A renormalized lower bound for the spin-1 XXZ chain with a field along x

Each site n ∈ ℤ has a spin Sₙ of length 1 (ħ = 1), and

H = Σₙ [SˣₙSˣₙ₊₁ + SʸₙSʸₙ₊₁ + 2 SᶻₙSᶻₙ₊₁ − 1.5 Sˣₙ].

Bound the ground-state energy per site, e, by consistent marginals that a matrix-product tensor compresses.

Bounds are rounded outwards (lower ones down, upper ones up). Gaps come from the printed numbers.

Turning every second spin by π about x makes the summand SˣₙSˣₙ₊₁ − SʸₙSʸₙ₊₁ − 2 SᶻₙSᶻₙ₊₁ − 1.5 Sˣₙ, and all below is in that frame. Take the matrix-product state with A(+) = [[15, −1], [1, 0]], A(0) = [[2, 6], [−6, 2]] and A(−) = [[0, 1], [−1, −3]]. On the entries 11, 12, 22 of a symmetric M, its transfer map M → ΣAMAᵀ is [[229, −6, 38], [3, −34, 9], [38, −18, 13]], with leading eigenvalue 235.34. Contracting with the left and right fixed points [[0.855, −0.014], [−0.014, 0.145]] and [[0.855, 0.014], [0.014, 0.145]] (shown rounded) gives ⟨SˣₙSˣₙ₊₁⟩ = −0.1158, ⟨SʸₙSʸₙ₊₁⟩ = 0.1663, ⟨SᶻₙSᶻₙ₊₁⟩ = 0.8766 and ⟨Sˣₙ⟩ = 0.1926, so e ≤ −2.3242. Bond dimension χ = 32 gives e ≤ −2.32929. The best product state found has −2.18750, which puts the correlation energy at about 0.14179. Gaps to −2.32929, in brackets below, are fractions of that.

Minimizing the energy over density matrices of a window whose left and right marginals agree gives e ≥ −2.743 on 2 sites (292%), −2.383 on 3 (38%), −2.347 on 4 (12%) and −2.3363 on 5 (4.9%), the last in 8 s.

Beyond four sites, keep only ω = (1⊗W⊗1)ρ(1⊗W⊗1)ᵀ, of side 9χ², where W sends the inner spins to the product of their matrices: ++ → [[224, −15], [15, −1]], +0 → [[36, 88], [2, 6]], +− → [[1, 18], [0, 1]], 0+ → [[36, −2], [−88, 6]], 00 → [[−32, 24], [−24, −32]], 0− → [[−6, −16], [−2, −12]], −+ → [[1, 0], [−18, 1]], −0 → [[−6, 2], [16, −12]], −− → [[−1, −3], [3, 8]], and so on. If R and L multiply in one more spin's matrix on the right and on the left, the next length's ω′ ⪰ 0 has tr_right ω′ = (1⊗R)ω(1⊗R)ᵀ and tr_left ω′ = (L⊗1)ω(L⊗1)ᵀ. The state is also averaged over the rotation by π about x, which the four-site ρ must respect. The true state meets all these conditions whatever the tensor, so each entry below is a lower bound on e. A column ends when it stalls, closes the gap or grows costly.

sites | side of ρ | the tensor above | a χ = 3 tensor with energy −2.32885
6 | 729 | −2.3327 (2.4%), 0.2 s | −2.3308 (1.1%), 1 s
8 | 6561 | −2.3319 (1.8%), 0.3 s | −2.32980 (0.36%), 3 s
12 | 3¹² | −2.3319 (1.8%), 0.5 s | −2.32968 (0.28%), 6 s
16 | 3¹⁶ | not run | −2.32968 (0.28%), 9 s

Compression leaves a gap of 0.00039 at best in this table, 18 times smaller than the 0.00701 of five full sites. A random χ = 2 tensor gives −2.3332 (2.8%) on 12 sites. Altogether −2.32968 ≤ e ≤ −2.32929. The lower bound comes from the table's entry for 16 sites and χ = 3, and the upper from the state with χ = 32, by separate certificates that are not printed.

uncertified mean, in the turned frame | optimum on 16 sites, χ = 3 | a trial state of large χ
SˣₙSˣₙ₊₁ | −0.1047 | −0.1033
SʸₙSʸₙ₊₁ | 0.1640 | 0.1624
SᶻₙSᶻₙ₊₁ | 0.8715 | 0.8726
Sˣₙ | 0.2119 | 0.2123